Two-electron density-matrix bounds for benzocyclobutadiene (C₈H₆), (8e, 8o)

The model geometry is planar C2v, with these bond lengths in Å: C1–C2 1.34; C1–C8, C2–C3 1.51; C3–C4, C7–C8 1.35; C3–C8 1.42; C4–C5, C6–C7 1.42; C5–C6 1.37; C1–H1, C2–H2 1.07; C4–H3, C7–H6 1.08; C5–H4, C6–H5 1.08. Angles: C4–C3–C2 149°, H2–C2–C3 133°, H3–C4–C3 124°, H4–C5–C4 118°. H is the Coulomb Hamiltonian of 8 electrons in the 8 natural orbitals of a ¹A₁ CASSCF/6-31G solution, with 23 inner orbitals (13 a₁, 10 b₂) kept full. This finite model is defined by its integrals in double precision, and its lower bounds say nothing about the continuum.

Orbitals (C2v labels; main atomic weights):
1 (b₁): π(C–C); C3/C8 2p 37%, C4/C7 2p 30%, C5/C6 2p 26%
2 (b₁): π(C–C); C1/C2 2p 44%, C5/C6 2p 39%
3 (a₂): π(C–C); C4/C7 2p 63%, C3/C8 2p 25%
4 (b₁): mixed π; C1/C2 2p 46%, C5/C6 2p 25%
5 (a₂): mixed π; C1/C2 2p 48%, C3/C8 2p 24%
6 (b₁): π*(C–C); C4/C7 2p 61%, C3/C8 2p 27%
7 (a₂): π*(C–C); C1/C2 2p 43%, C5/C6 2p 42%
8 (a₂): π*(C–C); C3/C8 2p 39%, C4/C7 2p 30%, C5/C6 2p 24%

The determinant Φ with occupations |22220000⟩ lies at −306.2142 hartree. E is H's lowest singlet eigenvalue, in millihartree (mEh) from there, and −E will be called the correlation energy. How closely does each positivity condition bound E, and what does it forbid?

Energy bounds are rounded outwards (lower ones down, upper ones up). The gaps and percentages that follow come from the printed numbers, and are rounded down where marked ≥.

⟨H⟩ is linear in the one- and two-electron density matrices (the moments), so its minimum under conditions that every state obeys is a lower bound, here certified in interval arithmetic. The minimizing moments are called the optimum. With annihilators a, occupations n = a†a and their total N, ⟨B†B⟩ ≥ 0 for any linear combination B of monomials aa (D), a†a† (Q) or a†a (G). For aaa (T1) or a†aa (T2), the three-electron terms cancel in ⟨B†B + BB†⟩ ≥ 0. The moments are spin-invariant, and obey the sum rules ⟨X(N − 8)⟩ = ⟨XS_z⟩ = 0 for X = 1 or a†a. So the 8 electrons form 10 singlet and 18 triplet pairs, as do the 8 holes. The 580 distinct moments fill blocks of these sizes.
operators | A₁ | A₂ | B₁ | B₂
D, Q, spin 0 | 20 | 0 | 0 | 16
D, Q, spin 1 | 12 | 0 | 0 | 16
G, spin 0 | 32 | 0 | 0 | 32
G, spin 1 | 32 | 0 | 0 | 32
T1, spin 1/2 | 0 | 84 | 84 | 0
T1, spin 3/2 | 0 | 28 | 28 | 0
T2, spin 1/2 | 0 | 256 | 256 | 0
T2, spin 3/2 | 0 | 112 | 112 | 0

H couples Φ by V = 106 mEh to a function with occupations |21211010⟩ that lies Δ = 825 above it, so those two alone reach about Δ/2 − √(V² + Δ²/4) = −13. Full CI (900 ¹A₁ functions) gives a state Ψ with the leading weights |22220000⟩ 0.821, |21211010⟩ 0.032, |22202000⟩ 0.024, |22111100⟩ 0.022, |22020200⟩ 0.014, |12120101⟩ 0.0094 and occupations 1.956, 1.915, 1.904, 1.845, 0.155, 0.099, 0.086, 0.041. Ψ proves E ≤ −115.492 and is numerically exact, so a lower bound's gap to that is its own slack. Among cheaper upper bounds, CISD (83 functions) gives −102.7, CISDT (287 functions) gives −104.0 and CISDTQ (613 functions) gives −114.93.

In the ladder, Pauli caps each spin orbital at one electron. An eigenvalue is the least value of a condition's mean square over B with coefficients of norm 1, and the last column has those below −10⁻⁵ of the next two conditions, at each optimum.
conditions | E ≥ | gap | gap over −E | seconds | eigenvalues
D | −2637 | 2521.508 | 2183% | 0.3 | Q −2.9, G −12
D+Pauli | −1987 | 1871.508 | 1620% | 0.3 | Q −1.0, G −4.6
DQ | −897 | 781.508 | 677% | 0.3 | G −3.0, T1 −0.50
DG | −137.4 | 21.908 | 19% | 0.5 | Q −0.037, T1 −0.039
DQG | −132.95 | 17.458 | 15% | 0.6 | T1 −0.018, T2 −0.026
DQG+T1 | −121.28 | 5.788 | 5.0% | 1.3 | T2 −0.0051
DQG+T2 | −116.303 | 0.811 | 0.70% | 8.2 | T1 −0.00004
DQG+T1+T2 | −116.302 | 0.810 | 0.70% | 7.5 | –

D alone lets orbital 2 [π(C–C)] hold 3.90 electrons, and Pauli closes 26% of the D gap.

The D+Pauli optimum violates Q, for example on orbitals 1, 3 [π(C–C)]. Take B₁ = a†₁↑a†₁↓ and B₂ = a†₃↑a†₃↓.
rounded mean of | Ψ | D+Pauli
B₁†B₁ = (1−n₁↑)(1−n₁↓) = 1 − n₁↑ − n₁↓ + n₁↑n₁↓ | 0.005 | 0.900
B₂†B₂ = (1−n₃↑)(1−n₃↓) = 1 − n₃↑ − n₃↓ + n₃↑n₃↓ | 0.022 | 0.866
B₁†B₂ = a₁↓a₁↑a†₃↑a†₃↓ = a†₃↑a†₃↓a₁↓a₁↑ | 0.008 | −1.817
In the last column the cross term's size exceeds the Cauchy–Schwarz limit √(0.900×0.866) = 0.883. For B = B₁ + B₂, ⟨B†B⟩ = 0.900 + 0.866 − 2×1.817 = −1.868, against 0.043 in Ψ. In all, Q closes 58% of the D+Pauli gap. Imposing this 2×2 block alone gives E ≥ −1949, or 3.5% of the gain from Q. All of Q on these 2 orbitals gives E ≥ −1888, or 9.1% of that gain.

The DQ optimum violates G, for example on orbitals 2 [π(C–C)], 4, 5 [mixed π] and 7 [π*(C–C)]. Take B₁ = a†₂↑a₄↓ and B₂ = a†₅↑a₇↓.
rounded mean of | Ψ | DQ
B₁†B₁ = (1−n₂↑)n₄↓ = n₄↓ − n₂↑n₄↓ | 0.021 | −0.001
B₂†B₂ = (1−n₅↑)n₇↓ = n₇↓ − n₅↑n₇↓ | 0.022 | −0.149
B₁†B₂ = a†₄↓a₂↑a†₅↑a₇↓ = a†₄↓a†₅↑a₇↓a₂↑ | 0.003 | −0.952
The last column's −0.149 for B₂ is already impossible, and the cross term makes it worse. For B = B₁ + B₂, ⟨B†B⟩ = −0.001 − 0.149 − 2×0.952 = −2.054, against 0.049 in Ψ. In all, G closes 98% of the DQ gap. Imposing this 2×2 block alone gains next to nothing. All of G on these 4 orbitals gives E ≥ −868, or 3.8% of the gain from G.

The DG optimum violates Q, for example on orbitals 2, 3 [π(C–C)], 5 [mixed π] and 6 [π*(C–C)]. Take B₁ = a†₆↑a†₆↓, B₂ = a†₅↑a†₅↓, B₃ = a†₃↑a†₃↓ and B₄ = a†₂↑a†₂↓.
rounded mean of | Ψ | DG
B₁†B₁ = (1−n₆↑)(1−n₆↓) = 1 − n₆↑ − n₆↓ + n₆↑n₆↓ | 0.925 | 0.927
B₂†B₂ = (1−n₅↑)(1−n₅↓) = 1 − n₅↑ − n₅↓ + n₅↑n₅↓ | 0.883 | 0.875
B₃†B₃ = (1−n₃↑)(1−n₃↓) = 1 − n₃↑ − n₃↓ + n₃↑n₃↓ | 0.022 | 0.030
B₄†B₄ = (1−n₂↑)(1−n₂↓) = 1 − n₂↑ − n₂↓ + n₂↑n₂↓ | 0.016 | 0.021
B₁†B₂ = a₆↓a₆↑a†₅↑a†₅↓ = a†₅↑a†₅↓a₆↓a₆↑ | 0.011 | 0.027
B₁†B₃ = a₆↓a₆↑a†₃↑a†₃↓ = a†₃↑a†₃↓a₆↓a₆↑ | −0.126 | −0.127
B₁†B₄ = a₆↓a₆↑a†₂↑a†₂↓ = a†₂↑a†₂↓a₆↓a₆↑ | −0.013 | −0.075
B₂†B₃ = a₅↓a₅↑a†₃↑a†₃↓ = a†₃↑a†₃↓a₅↓a₅↑ | −0.033 | −0.070
B₂†B₄ = a₅↓a₅↑a†₂↑a†₂↓ = a†₂↑a†₂↓a₅↓a₅↑ | −0.080 | −0.095
B₃†B₄ = a₃↓a₃↑a†₂↑a†₂↓ = a†₂↑a†₂↓a₃↓a₃↑ | 0.005 | 0.002
For B = B₁ + B₂ + 4B₃ + 4B₄, the last column gives ⟨B†B⟩ = 0.927 + 0.875 + 16×0.030 + 16×0.021 + 2×0.027 − 8×0.127 − 8×0.075 − 8×0.070 − 8×0.095 + 32×0.002 = −0.200, against 0.582 in Ψ. In all, Q closes 20% of the DG gap. Imposing this 4×4 block alone gains next to nothing. All of Q on these 4 orbitals gains next to nothing.

The DQG optimum violates T1, for example on orbitals 2, 3 [π(C–C)], 5 [mixed π] and 6, 7 [π*(C–C)]. Take B₁ = a₆↑a₅↑a₃↑ and B₂ = a₇↑a₅↑a₂↑ (braces are anticommutators).
rounded mean of | Ψ | DQG
{B₁†, B₁} = n₃↑n₅↑n₆↑ + (1−n₃↑)(1−n₅↑)(1−n₆↑) = 1 − n₃↑ − n₅↑ − n₆↑ + n₃↑n₅↑ + n₃↑n₆↑ + n₅↑n₆↑ | 0.009 | 0.004
{B₂†, B₂} = n₂↑n₅↑n₇↑ + (1−n₂↑)(1−n₅↑)(1−n₇↑) | 0.006 | −0.001
{B₁†, B₂} = [n₅↑ + (1−n₅↑)]a†₃↑a†₆↑a₇↑a₂↑ = a†₃↑a†₆↑a₇↑a₂↑ | −0.002 | −0.007
The last column's −0.001 for B₂ is already impossible, and the cross term makes it worse. For B = B₁ + B₂, ⟨B†B + BB†⟩ = 0.004 − 0.001 − 2×0.007 = −0.011, against 0.011 in Ψ. In all, T1 closes 67% of the DQG gap. Imposing this 2×2 block alone gives E ≥ −132.83, or 1.0% of the gain from T1. All of T1 on these 5 orbitals gives E ≥ −132.53, or 3.6% of that gain.

The DQG optimum violates T2, for example on orbitals 5 [mixed π] and 7, 8 [π*(C–C)]. Take B₁ = a†₅↓a₇↑a₅↑, B₂ = a†₇↓a₈↑a₅↑ and B₃ = a†₈↓a₇↑a₅↑.
rounded mean of | Ψ | DQG
{B₁†, B₁} = n₅↑(1−n₅↓)n₇↑ + (1−n₅↑)n₅↓(1−n₇↑) = n₅↓ − n₅↑n₅↓ + n₅↑n₇↑ − n₅↓n₇↑ | 0.0212 | 0.0258
{B₂†, B₂} = n₅↑(1−n₇↓)n₈↑ + (1−n₅↑)n₇↓(1−n₈↑) | 0.0194 | 0.0130
{B₃†, B₃} = n₅↑n₇↑(1−n₈↓) + (1−n₅↑)(1−n₇↑)n₈↓ | 0.0132 | 0.0047
{B₁†, B₂} = [n₅↑ + (1−n₅↑)]a†₇↑a†₇↓a₈↑a₅↓ = a†₇↑a†₇↓a₈↑a₅↓ | −0.0044 | −0.0034
{B₁†, B₃} = −[n₅↑n₇↑ − (1−n₅↑)(1−n₇↑)]a†₈↓a₅↓ = (1 − n₅↑ − n₇↑)a†₈↓a₅↓ | −0.0078 | −0.0110
{B₂†, B₃} = −[n₅↑ + (1−n₅↑)]a†₈↑a†₈↓a₇↓a₇↑ = −a†₈↑a†₈↓a₇↓a₇↑ | −0.0038 | −0.0083
For B = B₁ + B₂ + 2B₃, the last column gives ⟨B†B + BB†⟩ = 0.0258 + 0.0130 + 4×0.0047 − 2×0.0034 − 4×0.0110 − 4×0.0083 = −0.0264, against 0.0382 in Ψ. In all, T2 closes 95% of the DQG gap. Imposing this 3×3 block alone gives E ≥ −132.92, or 0.2% of the gain from T2. All of T2 on these 3 orbitals gives E ≥ −132.79, or 1.0% of that gain.

T2 closes 86% of the DQG+T1 gap. Its eigenvalue −0.0051 at that optimum belongs to B = 0.24 a†₅↑a₇↑a₄↑ + 0.22 a†₂↓a₄↓a₄↑ + 0.19 a†₇↓a₅↓a₄↑ + 0.19 a†₇↑a₅↑a₄↑ − 0.18 n₇↑a₂↑ + …

The optima's moments, here and above, are uncertified. In this selection, n with no arrow counts both spins, and S is an orbital's spin.
rounded mean of | Ψ | DQG+T1+T2 | DQG+T1 | DQG | DQ
n₁ | 1.956 | 1.955 | 1.954 | 1.946 | 1.000
n₂ | 1.915 | 1.914 | 1.911 | 1.910 | 1.000
n₃ | 1.904 | 1.901 | 1.893 | 1.891 | 1.000
n₄ | 1.845 | 1.842 | 1.830 | 1.821 | 1.000
n₅ | 0.155 | 0.158 | 0.172 | 0.178 | 1.000
n₆ | 0.099 | 0.101 | 0.109 | 0.111 | 1.000
n₇ | 0.086 | 0.087 | 0.089 | 0.091 | 1.000
n₈ | 0.041 | 0.042 | 0.042 | 0.051 | 1.000
a†₅↑a†₅↓a₄↓a₄↑ | −0.152 | −0.153 | −0.133 | −0.127 | 0.000
a†₆↑a†₆↓a₃↓a₃↑ | −0.126 | −0.126 | −0.123 | −0.121 | 0.000
a†₅↑a†₅↓a₂↓a₂↑ | −0.080 | −0.080 | −0.085 | −0.086 | 0.000
S₅·S₇ | −0.027 | −0.026 | −0.023 | −0.025 | 0.973
S₂·S₄ | −0.026 | −0.026 | −0.023 | −0.027 | 0.752

So −116.302 ≤ E ≤ −115.492. CISD provably holds at least 102.7/132.95 ≥ 77.2% of the correlation energy by DQG, and 102.7/116.302 ≥ 88.3% by DQG+T1+T2.